The order of the low levels of Li₂He₂⁸⁺ (line with spacings R, 2R/3 and R, R = 1 bohr)

Two electrons move in the continuum around fixed nuclei: Li(1), He(1), He(2) and Li(2) lie on a line in that order, with spacings R, 2R/3 and R, where R = 1. In atomic units Ĥ = h₁ + h₂ + 1/r₁₂, with h = −∇²/2 − 3/r_Li(1) − 2/r_He(1) − 2/r_He(2) − 3/r_Li(2). Energies omit the nuclear repulsion, 4/0.6667 + 2·6/1 + 2·6/1.6667 + 9/2.6667 ≈ 28.575. The point group is D∞h, of whose rotations about the z axis only multiples of 45° are used to sort the states. Levels are numbered 1¹Σg⁺, 2¹Σg⁺, … in each sector. How much of their order can be proved?

Bounds are rounded outwards (lower ones down, upper ones up). Gaps come from the printed numbers.

The states of h below −2.44 are counted by the eigenvalues above 1 of its Birman–Schwinger kernel. Expanding that in 2024 Sturmians, with a bound on the rest, shows that eigenvalue number 27 is at most 0.971, so there are only 26: 6×σg + 4×σu + 3×πu + 2×πg + δg + δu + φu. Gaussian orbitals |i⟩ approximate those, and πu + σu + 2×σg + πg more allow for correlation. Bounds on their residuals prove h ≥ Σ eᵢ|i⟩⟨i| − 2.44(1 − P), where P projects on all 33. These are the main ones used below, with their radius about the centre of charge, their mean inverse distance from each kind of centre (which shows where they sit) and their e:

orbital | √⟨r²⟩ | ⟨1/r_Li(1)⟩ | ⟨1/r_He(1)⟩ | e
1σg | 0.823 | 0.98 | 1.87 | −10.111
1σu | 1.27 | 1.59 | 1.01 | −9.107
2σg | 1.28 | 1.58 | 1.18 | −8.228
2σu | 1.16 | 1.10 | 1.53 | −5.857
1πu | 1.2 | 0.69 | 1.03 | −5.691
1πg | 1.6 | 0.75 | 0.76 | −4.617
3σg | 1.6 | 0.61 | 0.85 | −4.609

Without repulsion a configuration has its bare energy, the sum of its e. A state with an electron outside P is only known to lie above −10.111 − 2.44 = −12.551, a ceiling on every bound from these orbitals. Bazley's projection restores part of the repulsion: by Cauchy–Schwarz, 1/r₁₂ is at least the operator that is (Q r₁₂ Q)⁻¹ on a set Q of configurations and 0 elsewhere, so that replacement lowers every level. Here Q holds all 1089 products, and the true Ĥ in the same space gives upper bounds (44 s). Each gap is relative to the level's distance below the one-electron ion at −10.109.

level | leading configuration (uncertified) | its bare energy | lower | upper | gap
1¹Σg⁺ | (1σg)² 92% | −10.111 − 10.111 = −20.222 | −19.111 | −19.051 | 0.67%
1³Σu⁺ | 1σg 1σu 98% | −10.111 − 9.107 = −19.218 | −18.571 | −18.559 | 0.14%
1¹Σu⁺ | 1σg 1σu 95% | −10.111 − 9.107 = −19.218 | −18.148 | −18.084 | 0.80%
1³Σg⁺ | 1σg 2σg over 99% | −10.111 − 8.228 = −18.339 | −17.595 | −17.575 | 0.27%
2¹Σg⁺ | (1σu)² 53% | −9.107 − 9.107 = −18.214 | −17.548 | −17.484 | 0.87%
3¹Σg⁺ | 1σg 2σg 57% | −10.111 − 8.228 = −18.339 | −16.940 | −16.774 | 2.5%
2³Σu⁺ | 1σu 2σg 98% | −9.107 − 8.228 = −17.335 | −16.747 | −16.728 | 0.29%
2¹Σu⁺ | 1σu 2σg 86% | −9.107 − 8.228 = −17.335 | −16.073 | −15.883 | 3.3%
4¹Σg⁺ | (2σg)² 85% | −8.228 − 8.228 = −16.456 | −15.500 | −15.364 | 2.6%
3³Σu⁺ | 1σg 2σu 99% | −10.111 − 5.857 = −15.968 | −15.112 | −15.056 | 1.1%
1³Πu | 1σg 1πu 98% | −10.111 − 5.691 = −15.802 | −15.030 | −14.996 | 0.70%
1¹Πu | 1σg 1πu 96% | −10.111 − 5.691 = −15.802 | −14.923 | −14.843 | 1.7%
3¹Σu⁺ | 1σg 2σu 89% | −10.111 − 5.857 = −15.968 | −14.808 | −14.593 | 4.8%
2³Σg⁺ | 1σu 2σu 97% | −9.107 − 5.857 = −14.964 | −14.234 | −14.188 | 1.1%
1¹Πg | 1σu 1πu 59% | −9.107 − 5.691 = −14.798 | −14.220 | −14.208 | 0.29%
1³Πg | 1σu 1πu 66% | −9.107 − 5.691 = −14.798 | −14.186 | −14.171 | 0.37%
3³Σg⁺ | 1σg 3σg 97% | −10.111 − 4.609 = −14.720 | −14.075 | −14.054 | 0.53%
5¹Σg⁺ | 1σg 3σg 95% | −10.111 − 4.609 = −14.720 | −14.021 | −13.977 | 1.1%
2³Πg | 1σg 1πg 66% | −10.111 − 4.617 = −14.728 | −14.000 | −13.967 | 0.86%

The same calculation puts every other level at −13.948 or above, so exactly 8·1 + 2·2 + 6·3 + 3·6 = 48 states lie lower, counting each level's spin and spatial degeneracy. The proved order is 1¹Σg⁺ < 1³Σu⁺ < 1¹Σu⁺ < 1³Σg⁺ < 2¹Σg⁺ < 3¹Σg⁺ < 2³Σu⁺ < 2¹Σu⁺ < 4¹Σg⁺ < 3³Σu⁺ < 1³Πu < 1¹Πu < 3¹Σu⁺ < {2³Σg⁺, 1¹Πg} < 1³Πg < 3³Σg⁺ < {5¹Σg⁺, 2³Πg}, with overlapping enclosures in braces. Repulsion puts 1¹Πu below 3¹Σu⁺, although 1σg 1πu starts 0.166 above 1σg 2σu.

Separate Temple–Lehmann bounds with correlated Gaussians narrow 1¹Σg⁺ to [−19.056611, −19.056492], 1³Σu⁺ to [−18.5601122, −18.5600467], 1¹Σu⁺ to [−18.0912690, −18.0911787], 2¹Σg⁺ to [−17.49148, −17.49102], 3¹Σg⁺ to [−16.79664, −16.79595] and 4¹Σg⁺ to [−15.3838, −15.3818].

Where one configuration makes up at least half of both a triplet and a singlet of the same symmetry, the best of these enclosures test Hund's rule. The means are those of the pure configuration in each spin:

configuration | levels | ⟨r₁₂⟩ | ⟨1/r₁₂⟩ | singlet − triplet | lower level
1σg 1σu | 1³Σu⁺, 1¹Σu⁺ | 1.70, 1.06 | 0.683, 1.26 | [0.4687777, 0.4689335] | triplet
1σg 2σg | 1³Σg⁺, 3¹Σg⁺ | 1.45, 1.29 | 0.775, 1.28 | [0.77836, 0.79905] | triplet
1σu 2σg | 2³Σu⁺, 2¹Σu⁺ | 2.11, 1.00 | 0.600, 1.56 | [0.655, 0.864] | triplet
1σg 2σu | 3³Σu⁺, 3¹Σu⁺ | 1.30, 1.22 | 0.927, 1.34 | [0.248, 0.519] | triplet
1σg 1πu | 1³Πu, 1¹Πu | 1.41, 1.25 | 0.835, 1.04 | [0.073, 0.187] | triplet
1σu 1πu | 1³Πg, 1¹Πg | 1.64, 1.61 | 0.714, 0.777 | [−0.049, −0.022] | singlet
1σg 3σg | 3³Σg⁺, 5¹Σg⁺ | 1.68, 1.66 | 0.687, 0.786 | [0.033, 0.098] | triplet